Vibrational levels v = 0 to 4 of ²⁰⁰Hg¹⁹F

The ²Σ⁺ state of ²⁰⁰Hg¹⁹F, not rotating and with electron spin ignored, is modelled in cm⁻¹ on the whole line by

H = −4.285 d²/dx² + V, V = 9940y² + 300y³ − 400y⁴ − 300y⁵ + 500y⁶, y = 1 − e⁻ˣ < 1.

Here x = 2.1(r − 2.076) for a bond length r in Å, and the reduced mass 17.35 u gives the kinetic coefficient K = 4.285. V was fitted to B3LYP/def2-TZVPP energies from 1.85 to 2.53 Å (rms error 2 cm⁻¹ about its unrounded minimum) and made to keep a single well outside that range; the rounded numbers define H.

Enclose the eigenvalues E₀ < … < E₄. Could a single Morse curve have these 5 levels? All claims are about this model, not about experiment.

Bounds, including derived ones and any figure marked "at least", are rounded outwards (lower ones down, upper ones up). Unless stated otherwise, widths and differences come from the printed numbers.

A lower bound on E₄ from a trial function needs one on E₅ first. The Morse curve M = 9860(y + 0.0032)² − 8 lies under V, since V − M ≈ 7.899 − 63.1y + 80y² + 300y³ − 400y⁴ − 300y⁵ + 500y⁶ is never negative for y ≤ 1 (Sturm's theorem). Its levels, 412.4121(v + ½) − 4.285(v + ½)² − 8, are lower bounds by the min–max principle: E₀ ≥ 197.1, E₁ ≥ 600.9, E₂ ≥ 996.2, E₃ ≥ 1382.9, E₄ ≥ 1761.0 and E₅ ≥ 2130.6.

As trial functions take φ_v = exp(−(47.62 − v)x − 48.05e⁻ˣ) L_v^(95.24 − 2v)(96.1e⁻ˣ), with L a Laguerre polynomial. They are the eigenfunctions of a Morse curve close to 9893.2(y + 0.00146)², and their mean energies ε and variances σ² are rational. Kato's inequalities, ε − σ²/(β − ε) ≤ E_v ≤ ε + σ²/(ε − α) for E_(v−1) ≤ α < ε < β ≤ E_(v+1), pass each level's best bound so far to its neighbour. Going down, the first step is 1769.7017 − 15.28/(2130.6 − 1769.7017) for E₄. Going up from E₀ ≤ 205.231, the first step is 609.3044 + 8.332/404.0734 for E₁.

v | ε | σ² | lower | upper
0 | 205.2308 | 4.671 | 205.219 | 205.231
1 | 609.3044 | 8.332 | 609.283 | 609.326
2 | 1004.7237 | 7.369 | 1004.704 | 1004.743
3 | 1391.5146 | 8.495 | 1391.492 | 1391.537
4 | 1769.7017 | 15.28 | 1769.659 | 1769.743

Lehmann's method uses all functions at once: if (H − λ)(H − 2130.6) is negative on a j-dimensional space, at least j levels lie between λ and 2130.6, and as at most 5 lie below that, E_(5−j) > λ. Take exp(−(43.62 + k)x − 48.05e⁻ˣ) for k = 0, …, N − 1, which span φ₀ to φ₄ at N = 5. With Ritz values from above, the widths, in parts per million of the fundamental (404.1 cm⁻¹), are as follows. The first row is the table above, and the others are taken before rounding. Only the first row's time includes optimizing the exponents.

functions | E₀ | E₁ | E₂ | E₃ | E₄ | time
one each | 30 | 110 | 97 | 110 | 210 | 500 ms
N = 5 | 0.089 | 1.7 | 8.0 | 23 | 94 | 6 ms
N = 9 | <0.001 | <0.001 | 0.0019 | 0.066 | 1.4 | 7 ms
N = 13 | <0.001 | <0.001 | <0.001 | <0.001 | <0.001 | 10 ms

Combining the same 5 functions divides the width by 340 for E₀, and by 2.2 for E₄. For v = 1 and 2, ε is provably below E_v (by up to 0.0022), so the mean alone would have been a false upper bound. The best of these enclosures for ²⁰⁰Hg¹⁹F, rounded outwards, are:

v | E_v | E_v − 2E_(v−1) + E_(v−2)
0 | [205.22063, 205.22064] | –
1 | [609.30584, 609.30585] | –
2 | [1004.72590, 1004.72591] | [−8.66517, −8.66513]
3 | [1391.51078, 1391.51079] | [−8.63520, −8.63516]
4 | [1769.68805, 1769.68806] | [−8.60763, −8.60759]

A Morse spectrum has equal second differences, so these levels are not one. Extrapolating it from the lowest three gives 6E₂ − 8E₁ + 3E₀ for v = 4. That lies in [1769.57049, 1769.57066], and is too low by at least 0.11 cm⁻¹.

Gaps and ratios use the printed bounds unless stated. Intermediate decimals and uncertified values are each rounded from full precision.